A moment hierarchy for spins 5/2 on a centred wheel with 7 spokes

All 8 sites have spin s = 5/2. H = Σ J Sᵢ·Sⱼ over 14 bonds:
J = 1 on 1–2, 1–7, 1–8, 2–3, 2–8, 3–4, 3–8, 4–5, 4–8, 5–6, 5–8, 6–7, 6–8, 7–8
It has 1,679,616 states and 14 site symmetries. Enclose its ground-state energy E₀.

Bounds are rounded outwards (lower ones down, upper ones up). Gaps and percentages come from the printed bounds.

Luttinger–Tisza. As a matrix, J + diag(μ) ⪰ 0 for μ = 1.81 on {1…7} and 1.85 on {8}. Then H + ½Σ μSᵢ² is a sum of squares, and E₀ ≥ −½Σ μ s(s+1) = −½(7×1.81×8.75 + 1.85×8.75) ≥ −63.525. With s² instead, unentangled states have ⟨H⟩ ≥ −45.375.

Or split H into solvable pieces and their symmetry images, and add up the minima. S(A) sums the spins on the sites A:
  0.25 S₁·S(2,7) ≥ −0.25×(5/2)×(5 + 1) = −3.75; likewise S₂·S(1,3), S₃·S(2,4), S₄·S(3,5), S₅·S(4,6), S₆·S(5,7) and S₇·S(1,6)
  0.25 S(1,2,8)² ≥ 0.25×(1/2)×(3/2) = 0.1875; likewise S(1,7,8)², S(2,3,8)², S(3,4,8)², S(4,5,8)², S(5,6,8)² and S(6,7,8)²
Pairs in several pieces get their full J: 0.5 + 2×0.25 = 1 on 1–2; 2×0.5 = 1 on 1–8 (and pairs equivalent by symmetry). Subtract the squares' s(s+1) terms, 5.25×8.75 = 45.9375. So E₀ ≥ −7×3.75 + 7×0.1875 − 45.9375 = −70.875.

From above, couple spins of sizes a and b to c (a ⊗ b → c), step by step. In a coupled state Sᵢ acts as gᵢS(A) (projection theorem), with g = 1 at first. Joining A to B adds the energy K times the product S(A)·S(B), where K = Σ J gᵢgⱼ over the bonds between them:
  Align S(1,3) to 5: g = 1/2.
  S₄ with S₈, 5/2 ⊗ 5/2 → 4: product (20 − 8.75 − 8.75)/2 = 1.25, K = 1, energy 1.25; g scales by 1/2 and 1/2.
  S(1,3) with S₂, 5 ⊗ 5/2 → 5/2: product (8.75 − 30 − 8.75)/2 = −15, K = 2×1×(1/2) = 1, energy −15; g scales by (30 − 15)/8.75 = 12/7 and −5/7.
  S(1,2,3) with S(4,8), 5/2 ⊗ 4 → 3/2: product (3.75 − 8.75 − 20)/2 = −12.5, K = 3×1×(1/2)×(6/7) + 1×(−5/7)×(1/2) = 13/14, energy −325/28; g scales by (8.75 − 12.5)/3.75 = −1 and 2.
  S(1,2,3,4,8) with S₅, 3/2 ⊗ 5/2 → 1: product (2 − 3.75 − 8.75)/2 = −5.25, K = 2×1 = 2, energy −10.5; g scales by (3.75 − 5.25)/2 = −3/4 and 7/4.
  S(1…5,8) with S₇, 1 ⊗ 5/2 → 7/2: product (15.75 − 2 − 8.75)/2 = 2.5, K = 1×(9/14) + 1×(−3/4) = −3/28, energy −15/56; g scales by (2 + 2.5)/15.75 = 2/7 and 5/7.
  S(1…5,7,8) with S₆, 7/2 ⊗ 5/2 → 1: product (2 − 15.75 − 8.75)/2 = −11.25, K = 1×(1/2) + 1×(5/7) + 1×(−3/14) = 1, energy −11.25.
So E₀ ≤ 1.25 − 15 − 325/28 − 10.5 − 15/56 − 11.25 = −47.375, with S = 1.

Matrix-product states of spin 1 keeping 10, 30, 100 and 146 multiplets (2 s) certify E₀ ≤ −52.625, −53.489, −53.521 and −53.521. From below, minimize ⟨H⟩ over moments that obey ⟨O†O⟩ ≥ 0 for O in a growing span of operators, and two commutator conditions that any ground state meets. Quadratics are Sᵢ·Sⱼ, Sᵢ×Sⱼ and the symmetric traceless tensors SᵢᵃSⱼᵇ (also with i = j). Gaps are relative to the best trial energy, −53.521:
  the identity and the 8 spins, which is Luttinger–Tisza with the best μ (4 moments, <0.1 s): E₀ ≥ −63.240, gap 18%
  + quadratics on the 14 bonds (31 moments, <0.1 s): E₀ ≥ −56.036, gap 4.7%
  + quadratics on all 28 pairs (44 moments, <0.1 s): E₀ ≥ −54.896, gap 2.6%
  + ⟨[H, Sᵢ·Sⱼ×Sₖ]⟩ = 0 (44 moments, <0.1 s): E₀ ≥ −54.883, gap 2.5%
  + ⟨[O†, [H, O]]⟩ ≥ 0 (44 moments, 0.2 s): E₀ ≥ −54.776, gap 2.3%
  + Sᵢ(Sⱼ·Sₖ) and Sᵢ·Sⱼ×Sₖ on connected sites (227 moments, 0.2 s): E₀ ≥ −53.954, gap 0.81%
So −6.7443 ≤ E₀/8 ≤ −6.6901. Entanglement gains at least −45.375 + 53.521 = 8.146, and the enclosure's width, 0.433, is 5.3% of that.

The quadratics gain 8.344 in reaching −54.896. That bound falls to −55.964 (13% of the gain lost) without Sᵢ·Sⱼ, falls to −62.372 (90% of the gain lost) without Sᵢ×Sⱼ and falls to −54.937 (under 1% of the gain lost) without the tensors.

Uncertified mean ⟨Sᵢ·Sⱼ⟩ in the last relaxation (trial state in brackets):
  distance 1: −5.99 (−6.04) on 7 pairs like 1–2, −1.71 (−1.61) on 7 pairs like 1–8
  distance 2: 3.87 (3.80) on 7 pairs like 1–3, −0.94 (−1.01) on 7 pairs like 1–4
The pieces' gap of 32% arises as the trial state's unrounded correlations give 0.25 S₁·S(2,7) ≈ −3.02 against −3.75 and 0.25 S(1,2,8)² ≈ 1.9 against 0.1875.

With ⟨H⟩ at most the trial energy, quadratics and commutators certify that in any ground state ⟨Sᵢ·Sⱼ⟩, averaged over the 7 pairs like 1–8, is in [−2.52, −1.12], out of [−8.75, 6.25]. Likewise S(S+1) ≤ 16.1, so the total spin is at most 3.